Intermediate Hamiltonians for a power plus a logarithm

In the continuum in three dimensions, H = −∇² + V(r) (ħ = 1, mass ½), with V(r) = r² − ln r. Bound the lowest level E with ℓ = 0 and with ℓ = 1, by splitting off a solvable harmonic Hamiltonian H₀ and projecting the rest on N functions. Errors, in brackets, are relative to the kinetic energy.

Bounds are rounded outwards (lower ones down, upper ones up). Errors come from the printed numbers.

Write H = H₀ + W with W > 0. By Cauchy–Schwarz, W ≥ Σ|i⟩(B⁻¹)ᵢⱼ⟨j| for any N functions, where Bᵢⱼ = ⟨i|1/W|j⟩. Bazley takes H₀'s lowest eigenstates, so the levels are bounded below by those of an N×N matrix, but capped at the first level of H₀ that is left out. Ritz's upper bound uses ⟨i|W|j⟩ in place of B⁻¹. Integrals and eigenvalues are enclosed in interval arithmetic, and errors are measured from the middle of a validated node count's interval. The tables give that matrix's lowest eigenvalue, the cap, and the resulting bounds.

For ℓ = 0, 2.933407 < E < 2.933408, with a kinetic energy near 1.27, and the next level is between 6.63174 and 6.63175, with a kinetic energy near 3.26. The base potential 0.33 + 0.64r² leaves W = −0.33 + 0.36r² − ln r. H₀'s levels begin 2.73, 5.93 and 9.13, and its first two reduced radial functions are r e^(−2r²/5) and (1 − 8r²/15)r e^(−2r²/5). In the first, ⟨1/W⟩ ≈ 31.7571, whose inverse 0.0314890 replaces ⟨W⟩ ≈ 0.215183. For N = 2, with normalized functions, B ≈ [[31.7571, 8.89810], [8.89810, 5.74415]] and B⁻¹ ≈ [[0.0556381, −0.0861874], [−0.0861874, 0.307601]].
N | matrix's lowest | cap | lower | Ritz | lower, next level
1 | 2.761 | 5.93 | 2.76 (14%) | 2.946 (0.99%) | 5.93 (22%)
2 | 2.783 | 9.13 | 2.78 (12%) | 2.9398 (0.50%) | 6.23 (12%)
3 | 2.8561 | 12.33 | 2.856 (6.1%) | 2.9364 (0.24%) | 6.48 (4.7%)
4 | 2.89499 | 15.53 | 2.894 (3.1%) | 2.9347 (0.10%) | 6.51 (3.7%)
6 | 2.9184 | 21.93 | 2.918 (1.2%) | 2.93376 (0.028%) | 6.591 (1.2%)

Lowering the base to 0.64r² − 4.5 makes W more nearly constant, but lowers the caps. In its lowest state, ⟨1/W⟩ ≈ 0.198803, whose inverse 5.03011 replaces ⟨W⟩ ≈ 5.04518. For N = 2, with normalized functions, B ≈ [[0.198803, 0.00484951], [0.00484951, 0.180315]] and B⁻¹ ≈ [[5.03341, −0.135372], [−0.135372, 5.54949]].
N | matrix's lowest | cap | lower | Ritz | lower, next level
1 | 2.93011 | 1.1 | 1.10 (144%) | 2.946 (0.99%) | 1.10 (170%)
2 | 2.92849 | 4.3 | 2.9284 (0.39%) | 2.9398 (0.50%) | 4.30 (72%)
3 | 2.92937 | 7.5 | 2.9293 (0.32%) | 2.9364 (0.24%) | 6.6251 (0.20%)
4 | 2.93075 | 10.7 | 2.9307 (0.21%) | 2.9347 (0.10%) | 6.6252 (0.20%)
6 | 2.93203 | 17.1 | 2.9320 (0.11%) | 2.93376 (0.028%) | 6.6284 (0.10%)
The cap sets the lower bound on E at N = 1.
The lowered base gives the better lower bound on E at N = 2, 3, 4 and 6.

For ℓ = 1, 4.6209646 < E < 4.6209647, with a kinetic energy near 2.26, and the next level is between 8.43354 and 8.43355, with a kinetic energy near 4.26. With the base 0.33 + 0.64r², H₀'s levels begin 4.33, 7.53 and 10.73, and its first two reduced radial functions are r²e^(−2r²/5) and (1 − 8r²/25)r²e^(−2r²/5). In the first, ⟨1/W⟩ ≈ 24.4918, whose inverse 0.0408300 replaces ⟨W⟩ ≈ 0.331850. For N = 2, with normalized functions, B ≈ [[24.49182, 18.74950], [18.74950, 17.19175]] and B⁻¹ ≈ [[0.247315, −0.269725], [−0.269725, 0.352332]].
N | matrix's lowest | cap | lower | Ritz | lower, next level
1 | 4.371 | 7.53 | 4.37 (11%) | 4.662 (1.8%) | 7.53 (21%)
2 | 4.5554 | 10.73 | 4.555 (2.9%) | 4.6222 (0.055%) | 7.90 (13%)
3 | 4.5808 | 13.93 | 4.580 (1.8%) | 4.6221 (0.050%) | 8.362 (1.7%)
4 | 4.6037 | 17.13 | 4.603 (0.79%) | 4.62138 (0.018%) | 8.364 (1.6%)
6 | 4.61642 | 23.53 | 4.6164 (0.20%) | 4.621044 (0.0035%) | 8.413 (0.48%)

Lowering the base to 0.64r² − 4.5 makes W more nearly constant, but lowers the caps. In its lowest state, ⟨1/W⟩ ≈ 0.1948432, whose inverse 5.13233 replaces ⟨W⟩ ≈ 5.16185. For N = 2, with normalized functions, B ≈ [[0.19484324, 0.012944678], [0.012944678, 0.17453531]] and B⁻¹ ≈ [[5.157745, −0.3825320], [−0.3825320, 5.757871]].
N | matrix's lowest | cap | lower | Ritz | lower, next level
1 | 4.6323 | 2.7 | 2.70 (85%) | 4.662 (1.8%) | 2.70 (135%)
2 | 4.61962 | 5.9 | 4.6196 (0.060%) | 4.6222 (0.055%) | 5.90 (59%)
3 | 4.61969 | 9.1 | 4.6196 (0.060%) | 4.6221 (0.050%) | 8.4311 (0.057%)
4 | 4.620213 | 12.3 | 4.62021 (0.033%) | 4.62138 (0.018%) | 8.4312 (0.055%)
6 | 4.6206995 | 18.7 | 4.62069 (0.012%) | 4.621044 (0.0035%) | 8.4324 (0.027%)
The cap sets the lower bound on E at N = 1.
The lowered base gives the better lower bound on E at N = 2, 3, 4 and 6.